Contact forces on a line: energy bounds for AAAABC with masses 3 : 3 : 1

Particles on a continuous line, at zero total momentum, have H = Σpᵢ²/2mᵢ − Σgᵢⱼ δ(xᵢ − xⱼ), with ħ = 1, masses m_A = 3, m_B = 3 and m_C = 1, and couplings g_AA = 3, g_AB = 1, g_AC = 3 and g_BC = 0. Like particles are bosons. Bound the bottom E of the spectrum of AAAABC, and test its stability.

Bounds given as decimals are rounded outwards (lower ones down, upper ones up), and decimal values of ε down. Percentages come from the printed numbers.

Pairs. If the kinetic energy is shared out as Σaᵢⱼpᵢⱼ², with pᵢⱼ conjugate to xᵢ − xⱼ, each attractive pair contributes at least −g²/4a. With μ the reduced mass, the naive a = 1/(10μ) drops the pairs' overall motion, and Hall and Post's a = (mᵢ + mⱼ)/(2μΣm) does not. Their optimized version also mixes spectators' momenta into each pᵢⱼ (particles are numbered alphabetically). Percentages are gaps to the best upper bound, relative to its size.
The attractive pairs AA, AB and AC get a = (1/15, 1/15, 2/15) and E ≥ 6 × (−135/4) + 4 × (−15/4) + 4 × (−135/8) = −285 (141%), or a = (1/8, 1/8, 1/6) and E ≥ 6 × (−18) + 4 × (−2) + 4 × (−27/2) = −170 (44%). With p₁₂ = (p₁ − p₂)/2, p₁₅ = (p₁ − p₅)/2 + (19/68)(p₂ + p₃ + p₄) + (5/17)p₆ and p₁₆ = (p₁ − p₆)/2 + (7/29)(p₂ + p₃ + p₄) + (15/58)p₅, the shares can be a = (0.1491, 0.07403, 0.2081), rounded down, and E ≥ −147.3 (25%).

Orderings. Cut space into the orderings of the particles, and split each contact's g into shares y and y′ for the two orderings that meet there. In one ordering, give the particles numbers u that step up by y from left to right. Completing the squares |∂ᵢΨ + 2mᵢuᵢΨ|², with Σmu shifted to 0, absorbs those shares and leaves the energy ε = −2[Σmu² − (Σmu)²/Σm], so E ≥ min ε. One choice is y = g/2. Another is Barta's, 2mᵢuᵢ = −∂ᵢ ln ψ for ψ = exp(−Σκᵢⱼ|xᵢ − xⱼ|) with κ = μg, and then ε is ψ's local energy. Mirror images are counted together.
Here κ = 9/2 (AA), 3/2 (AB), 9/4 (AC) and 0 (BC).
ordering | ε for y = g/2 | 2mu from ψ | its ε
AAAABC | −903/8 | −69/4, −33/4, 3/4, 39/4, 6, 9 | −987/8
AAAACB | −1215/8 | −69/4, −33/4, 3/4, 39/4, 9, 6 | −987/8
AAABAC | −2631/32 | −69/4, −33/4, 3/4, 3, 51/4, 9 | −1041/8
AAABCA | −2871/32 | −69/4, −33/4, 3/4, 3, 9/2, 69/4 | −489/4
AAACAB | −6159/32 | −69/4, −33/4, 3/4, 9/2, 57/4, 6 | −111
AAACBA | −3495/32 | −69/4, −33/4, 3/4, 9/2, 3, 69/4 | −489/4
AABAAC | −2367/32 | −69/4, −33/4, 0, 15/4, 51/4, 9 | −1047/8
AABACA | −3303/32 | −69/4, −33/4, 0, 15/4, 9/2, 69/4 | −123
AABCAA | −177/2 | −69/4, −33/4, 0, 0, 33/4, 69/4 | −975/8
AACAAB | −6231/32 | −69/4, −33/4, 0, 21/4, 57/4, 6 | −843/8
AACABA | −4479/32 | −69/4, −33/4, 0, 21/4, 3, 69/4 | −933/8
ABAAAC | −2967/32 | −69/4, −3, −21/4, 15/4, 51/4, 9 | −1005/8
ABAACA | −4047/32 | −69/4, −3, −21/4, 15/4, 9/2, 69/4 | −471/4
ACAAAB | −5655/32 | −69/4, −9/2, −15/4, 21/4, 57/4, 6 | −213/2
BAAAAC | −4431/32 | −6, −57/4, −21/4, 15/4, 51/4, 9 | −915/8
Halving is limited by AACAAB, where u = (0, 3/2, 3, 9/2, 6, 13/2) and E ≥ −2[1245/4 − (117/2)²/16] = −6231/32 (65%). Barta's choice is limited by AABAAC, and gives E ≥ −1047/8 (11%).

Best shares. Maximizing min ε, with y + y′ ≥ g at each contact, is a convex problem, whose solution is rounded here. The last column compares its multipliers with the orderings' probabilities in the best one-term trial state, each rounded so that they add up to 1.
ordering | y | ε | probability
AAAABC | 1.5, 1.5, 1.5, −0.451, 2.904 | −118.5 | 0.093 / 0.092
AAAACB | 1.5, 1.5, 1.5, 2.454, −2.904 | −118.5 | 0.108 / 0.108
AAABAC | 1.5, 1.5, 0.359, 1.451, 2.167 | −118.5 | 0.069 / 0.063
AAABCA | 1.5, 1.5, 0.349, 1.524, 0.833 | −118.5 | 0.033 / 0.032
AAACAB | 1.5, 1.5, 1.843, 0.546, −1.104 | −118.4 | 0.072 / 0.077
AAACBA | 1.5, 1.5, 2.047, −1.524, 2.104 | −118.5 | 0.035 / 0.034
AABAAC | 1.5, 1.178, 0.641, 1.5, 2.173 | −118.4 | 0.067 / 0.060
AABACA | 1.5, 1.195, 0.651, 1.534, 0.827 | −118.4 | 0.032 / 0.031
AABCAA | 1.5, 1.214, 0, 1.466, 1.5 | −118.5 | 0.028 / 0.026
AACAAB | 1.5, 1.259, 1.157, 1.5, −1.075 | −118.5 | 0.069 / 0.074
AACABA | 1.5, 1.4, 0.953, −0.214, 2.075 | −118.5 | 0.033 / 0.032
ABAAAC | 2.005, −0.178, 1.5, 1.5, 2.215 | −118.5 | 0.079 / 0.074
ABAACA | 2.043, −0.195, 1.5, 1.6, 0.785 | −118.5 | 0.038 / 0.038
ACAAAB | 0.683, 1.741, 1.5, 1.5, −1.043 | −118.4 | 0.080 / 0.088
BAAAAC | −1.005, 1.5, 1.5, 1.5, 2.317 | −118.5 | 0.164 / 0.171
So E ≥ −118.5, and with six decimals in y, E ≥ −118.42 (0.15%, 0.1 s).

Upper bounds. The state exp(−Σ c × gap between neighbours) is continuous if each rate c depends only on the two groups that the gap separates, and an ordering then has weight Π1/c, as does its mirror image.
Barta's ψ has c = 69/4 (A|AAABC), 6 (B|AAAAC), 9 (C|AAAAB), 51/2 (AA|AABC), 81/4 (AB|AAAC), 87/4 (AC|AAAB), 15 (BC|AAAA), 99/4 (AAA|ABC) and 51/2 (AAB|AAC), and the weighted mean of its ε gives E ≤ −117.8. Rates (17, 7.4, 8.7, 26, 21, 22, 15, 25, 26) give −118.05, and a sum of six such terms gives −118.24 (12 s).

Result. The same method bounds the fragments, whose energies are the break-up thresholds. For the whole cluster, −118.42 ≤ E ≤ −118.24. The thresholds obey E(AAAAC) ≥ −106.49, E(AAAAB) ≥ −78.97, E(AAAA) + E(BC) ≥ −67.50 and E(AAABC) ≥ −56.69, and the rest are no lower than the last, so AAAABC is stable by at least 11.